Quantum Max Cut on a triangle-free graph with 14 vertices and 18 edges

On 14 qubits, hᵢⱼ = (1 − SWAPᵢⱼ)/2 projects on a singlet. Bound the top eigenvalue λ of Σ hᵢⱼ over the 18 edges 1–2, 2–3, 2–13, 2–14, 3–4, 4–5, 5–6, 5–13, 5–14, 7–8, 8–9, 8–13, 8–14, 9–10, 10–11, 11–12, 11–13, 11–14.

Bounds are rounded outwards (lower ones down, upper ones up). Percentages come from the printed bounds, and the share of λ that the matching achieves is rounded down.

Any state's score bounds λ from below. A maximum cut, {1,3,4,6,7,9,10,12,13,14} | {2,5,8,11}, misses 3–4, 9–10, and scores 16/2 as a product state. Singlets on the matching 2–14, 3–4, 5–6, 7–8, 9–10, 11–12 leave 1/4 on the other edges, and score 6 + 12/4 = 9.

From above, a star of d edges has Σh ≤ (d+1)/2, so the positive parts of 2⟨h⟩ − 1 form a fractional matching. Its dual, yᵢ + yⱼ ≥ 1 with y = 1 on {2,3,5,8,9,11} (0 elsewhere), gives λ ≤ (18 + 6)/2 = 12.

Squares of Hermitian operators are nonnegative, and expand by h² = h and {hᵢⱼ, hᵢₖ} = (hᵢⱼ + hᵢₖ − hⱼₖ)/2. Images are under the 16 symmetries generated by (7 12)(8 11)(9 10), (13 14), (1 6)(2 5)(3 4) and (1 7)(2 8)(3 9)(4 10)(5 11)(6 12).
  (7 − 3(h₁,₂ + h₂,₁₃ + h₂,₁₄) − 2h₂,₃)² = 49 − 21(h₁,₂ + h₂,₁₃ + h₂,₁₄) − 15h₂,₃ − 3(h₁,₃ + h₃,₁₃ + h₃,₁₄) − 4.5(h₁,₁₃ + h₁,₁₄ + h₁₃,₁₄), weight 2, 4 images
  (5 − 2h₂,₃ − 4h₃,₄)² = 25 − 12h₂,₃ − 20h₃,₄ − 4h₂,₄, weight 1, 4 images
The weighted sum is ≥ 0, with constant 4×2×49 + 4×25 = 492. Dropping non-edges, each coefficient of −h should reach 42:
  1–2, 5–6, 7–8, 11–12: 2×21 = 42
  2–3, 4–5, 8–9, 10–11: 2×15 + 12 = 42
  8 edges like 2–13: 2×21 = 42
  3–4, 9–10: 2×20 = 40, short by 2 each
Since h ≤ 1, λ ≤ (492 + 4)/42 < 11.8096.

Diagonalization certifies 10.9061 ≤ λ ≤ 10.9062. Measured from the lower end, the stars are 10% off and these squares 8.3%. At level k of a hierarchy, a semidefinite program finds the best sum of squares of degree-k polynomials in Paulis or swaps:
  Pauli level 1 (19 moments): λ ≤ 16.2275, 49% off
  swap level 1 (379 moments, 0.2 s): λ ≤ 11.0987, 1.8% off
  Pauli level 2 (379 moments, 0.3 s): λ ≤ 10.9820, 0.70% off
  swap level 1 plus products of two edges (974 moments, 1 s): λ ≤ 10.9133, 0.066% off

Uncertified ⟨h⟩ at swap level 1 (in brackets, the top eigenstate), for one edge of each symmetry class: 0.73 (0.77) on 1–2, 0.43 (0.38) on 2–3, 0.57 (0.55) on 2–13, 0.91 (0.94) on 3–4.

Total spin 7 scores 0. For each lower total spin S, the top eigenvalue, and its bound from swap level 1 with ⟨hS²⟩ = S(S+1)⟨h⟩ imposed:
  S = 6, irrep [13,1], dimension 14 − 1 = 13: 3.5; bound 3.501
  S = 5, irrep [12,2], dimension 91 − 14 = 77: 6.065; bound 6.235
  S = 4, irrep [11,3], dimension 364 − 91 = 273: 8.033; bound 8.432
  S = 3, irrep [10,4], dimension 1001 − 364 = 637: 9.903; bound 10.081
  S = 2, irrep [9,5], dimension 2002 − 1001 = 1001: 10.398; bound 10.816
  S = 1, irrep [8,6], dimension 3003 − 2002 = 1001: 10.906; bound 11.088
  S = 0, irrep [7,7], dimension 3432 − 3003 = 429: 10.468; bound 10.920
Only S = 0 and 1 have bounds reaching λ.

By the printed squares alone, the matching achieves 9/11.8096 ≥ 76.2% of λ.